Building the Kantorovich potential of three electrons on 8 sites of a square lattice

A finite lattice model has three electrons, at most one per site. The sites are A (1,0), B (0,1), C (1,1), D (2,1), E (0,2), F (1,2), G (2,2), H (3,2):

    A
  B C D
  E F G H

The Coulomb pair energy 60/r is rounded to w = 60, 42, 30, 27, 21, 20, 19 at squared distances r² = 1, 2, 4, 5, 8, 9, 10. The mean occupations are ρ = A 0.95, B 0.3, C 0.5, D 0.3, E 0.25, F 0.25, G 0.25, H 0.2. A plan is a mixture of configurations (lists of occupied sites) with these means, and V is the least mean repulsion of any plan. No quantum state with these occupations has less.

The pair energies are
   B  C  D  E  F  G  H
A 42 60 42 27 30 27 21
B    60 30 60 42 27 19
C       60 42 60 42 27
D          27 42 60 42
E             60 30 20
F                60 30
G                   60

Given any potential u on the sites, call a configuration's repulsion minus its sum of u its net energy. If c is the lowest of the 56 net energies, averaging gives V ≥ c + Σ u_i ρ_i. Start from the Hartree potential Σ_{j≠i} w_ij ρ_j, rounded: u = A 80, B 115, C 134, D 120, E 99, F 120, G 107, H 79. The lowest is BDF, with c = 114 − 115 − 120 − 120 = −241, so V ≥ −241 + 310.8 = 69.8.

If every lowest configuration has at most k electrons in a set S, but ρ(S) > k, raising u on S by δ gains δ(ρ(S) − k), until a fuller configuration ties. Each step scans many sets for an S with a large gain. It lists the configurations that are lowest, then one that ties with them soonest and its present net energy.
1. S = A has ρ = 0.95 but gets none from BDF. ABG has 1 there, at 96 − 80 − 115 − 107 = −206, so δ = 35. Now u = (115, 115, 134, 120, 99, 120, 107, 79), c = −241, V ≥ 103.05.
2. S = C has ρ = 0.5 but gets none from ABG, ADF, BDF. ACG has 1 there, at 129 − 115 − 134 − 107 = −227, so δ = 14. Now u = (115, 115, 148, 120, 99, 120, 107, 79), c = −241, V ≥ 110.05.
3. S = ABCEFH has ρ = 2.45 but gets 2 from ABG, ACG, ADF, BCG, BDF. CEH has 3 there, at 89 − 148 − 99 − 79 = −237, so δ = 4. Now u = (119, 119, 152, 120, 103, 124, 107, 83), c = −249, V ≥ 111.85.
4. S = ABCDE has ρ = 2.3 but gets 2 from ABG, ACG, ADF, BCG, BDF, CEH. ADE has 3 there, at 96 − 119 − 120 − 103 = −246, so δ = 3. Now u = (122, 122, 155, 123, 106, 124, 107, 83), c = −255, V ≥ 112.75.
5. S = AH has ρ = 1.15 but gets at most 1 from ABG, ACG, ADE, ADF, BCG, BDF, CDE, CEH. ACH has 2 there, at 108 − 122 − 155 − 83 = −252, so δ = 3. Now u = (125, 122, 155, 123, 106, 124, 107, 86), c = −258, V ≥ 113.2.
6. S = ABCEF has ρ = 2.25 but gets 2 from ABG, ACG, ACH, ADE, ADF, CEH. ABF has 3 there, at 114 − 125 − 122 − 124 = −257, so δ = 1. Now u = (126, 123, 156, 123, 107, 125, 107, 86), c = −260, V ≥ 113.45.
7. S = BCD has ρ = 1.1 but gets 1 from ABF, ABG, ACE, ACG, ACH, ADE, ADF, CEH. BCH has 2 there, at 106 − 123 − 156 − 86 = −259, so δ = 1. Now u = (126, 124, 157, 124, 107, 125, 107, 86), c = −261, V ≥ 113.55.
8. S = ABCD has ρ = 2.05 but gets at most 2 from ABF, ABG, ACE, ACG, ACH, ADE, ADF, BCH, CEH. ABD has 3 there, at 114 − 126 − 124 − 124 = −260, so δ = 1. Now u = (127, 125, 158, 125, 107, 125, 107, 86), c = −263, V ≥ 113.6.

The lowest configurations can now be mixed into ρ, and such a plan attains the bound:
probability | configuration | repulsion | sum of u
0.25 | ACG | 60 + 27 + 42 = 129 | 392
0.2 | ABF | 42 + 30 + 42 = 114 | 377
0.2 | ADE | 42 + 27 + 27 = 96 | 359
0.15 | ACH | 60 + 21 + 27 = 108 | 371
0.05 | ABD | 42 + 42 + 30 = 114 | 377
0.05 | ACE | 60 + 27 + 42 = 129 | 392
0.05 | ADF | 42 + 30 + 42 = 114 | 377
0.05 | BCH | 60 + 19 + 27 = 106 | 369
Hence V = 0.25·129 + 0.2·114 + 0.2·96 + 0.15·108 + 0.05·114 + 0.05·129 + 0.05·114 + 0.05·106 = 113.6, which is 42.07 below the mean field, Σ_{i<j} w_ij ρ_i ρ_j ≈ 155.67. Relative to that 42.07, the gap was 104% initially, 8.4% after step 2, 2.0% after step 4, 0.36% after step 6 and 0.12% after step 7.

A state with this density exceeds V by its mean net energy above c. The next configurations are CEH (1 above), BCG (2 above), BDF (2 above), CDE (2 above), ACF (3 above) and BCD (5 above), which ties with one other. So any state with this density, quantum or classical, whose repulsion is at most 113.7 has at least 90% of its probability on the nine lowest ones.